O(3) quantum rotors on the simple orthorhombic lattice

Each site of the infinite simple orthorhombic lattice has a unit vector n with 3 components, whose squared angular momentum L² has levels l(l + 1). A site has 2 a-axis bonds, 2 b-axis bonds and 2 c-axis bonds.
H = ½ Σ L_i² − Σ_a-axis n_i·n_j − ½ Σ_b-axis n_i·n_j − ½ Σ_c-axis n_i·n_j.
Bound the ground-state energy per site, e.

Bounds are rounded outwards (lower ones down, upper ones up). Gaps come from the printed bounds.

Write the coupling as −2n·γn, where the matrix γ has 1/4 on a-axis bonds, 1/8 on b-axis bonds and 1/8 on c-axis bonds. Then −1 ≤ γ ≤ 1, and dropping L² gives e ≥ −2. Next give each bond the share |γ_ij| of its ends' kinetic energy. Its ground state is rotation invariant, and there it is |γ_ij| times the pendulum L² − 4 cos θ, with cos θ = n_i·n_j, which is tridiagonal on the zonal harmonics C_l, since cos θ C_l = ((l + 1)C_(l+1) + l C_(l−1))/(2l + 1). Its off-diagonal entries are negative, so putting any positive numbers in place of the C_l bounds it by the least ratio of a row's value to its C_l. Successive ratios C_l/C_(l−1) = 0.427, 0.218, 0.151, 1, 1, … give at least −1.709. The shares add up to ½ per site, so e ≥ −0.855.

Completing a square gives L_i² ≥ div F_i − F_i² for any tangent field F_i. For a matrix B = b(γ), let F_i be the part of (Bn)_i tangent to the sphere, and s = n_i·(Bn)_i. Then L_i² ≥ 2(B_ii − s) + s² − (Bn)_i², and s² − 2s ≥ −1. What is left of H is a quadratic form in unit vectors, which its extreme eigenvalue bounds, so
e ≥ tr b − 1/2 − ½ max(b² + 4γ),
with the trace taken per site and the maximum over −1 ≤ γ ≤ 1. Closed walks, with steps u = 1/4, v = 1/8 and w = 1/8, give tr γ² = 2u² + 2v² + 2w² = 3/16 and tr γ⁴ = 6u⁴ + 24u²v² + 24u²w² + 6v⁴ + 24v²w² + 6w⁴ = 81/1024, while tr γ = tr γ³ = 0.
b = 1.74 − 1.15γ has tr b = 1.74 and b² + 4γ = 3.0276 − 0.002γ + 1.3225γ² ≤ 4.353, so e ≥ −0.937.
b = 2 − 1.14γ − 0.62γ² has tr b = 1.88375 and b² + 4γ = 4 − 0.56γ − 1.1804γ² + 1.4136γ³ + 0.3844γ⁴ ≤ 4.058, so e ≥ −0.646.
b = 2.007 − 0.997γ − 0.507γ² − 0.336γ³ has tr b ≈ 1.91194 and b² + 4γ = 4.028049 − 0.001958γ − 1.041089γ² − 0.337746γ³ + 0.927033γ⁴ + 0.340704γ⁵ + 0.112896γ⁶ ≤ 4.0281, so e ≥ −0.603.
The spherical model's b = √(4 − 4γ) has tr b ≥ 1.9430 by Gauss quadrature, so e ≥ −0.557, which is the spin-wave energy less 1/2.

From above, independent rotors with |ψ|² = exp(κ cos θ) have ⟨cos θ⟩ = m(κ) = coth κ − 1/κ and energy ¼κm − 2m². At κ = 3.3, m = 0.6997 and e ≤ −0.401. The bound from a Jastrow state, |ψ|² = exp(−0.68 × potential energy), is only −0.158.

The table collects the lower bounds, by the degree of b. Gaps to −0.401 are relative to the best trial state's |e|, 0.401.
method | e ≥ | gap | seconds
single bonds | −0.855 | 113% | –
degree 1 | −0.937 | 134% | 0.006
degree 2 | −0.646 | 61% | 0.009
degree 3 | −0.603 | 50% | 0.01
degree 5 | −0.569 | 42% | 0.02
degree 8 | −0.560 | 40% | 0.06
square root | −0.557 | 39% | 0.2
So −0.557 ≤ e ≤ −0.401. Second-order perturbation theory gives −(1 + 1/4 + 1/4)/6 ≈ −0.250, above a trial state. Spin waves give −2 + 1.943 ≈ −0.06, above a trial state.
The structure factor S(k) averages to n² = 1 over the zone. For k ≠ 0, reflection positivity caps each component's susceptibility at 1/ε, with ε = 4(1 − γ(k)), and its double commutator with H is 2/3. So S(k) ≤ ½√(6/ε), whose average is at most ½√6 × 0.565. The rest, at least 0.30, must sit at k = 0, which proves long-range order.

With the coupling scaled, and the better lower bound's gap relative to the size of the upper bound:
factor | e ≥ (bonds) | e ≥ (square root) | e ≤ | state | gap
1/8 | −0.02056 | −0.00590 | −0.00384 | Jastrow | 54%
1/4 | −0.0791 | −0.0242 | −0.0147 | Jastrow | 65%
1/2 | −0.279 | −0.127 | −0.051 | Jastrow | 149%
2 | −2.262 | −1.753 | −1.560 | product | 12%
4 | −5.434 | −4.614 | −4.383 | product | 5.3%
16 | −26.62 | −24.73 | −24.37 | product | 1.5%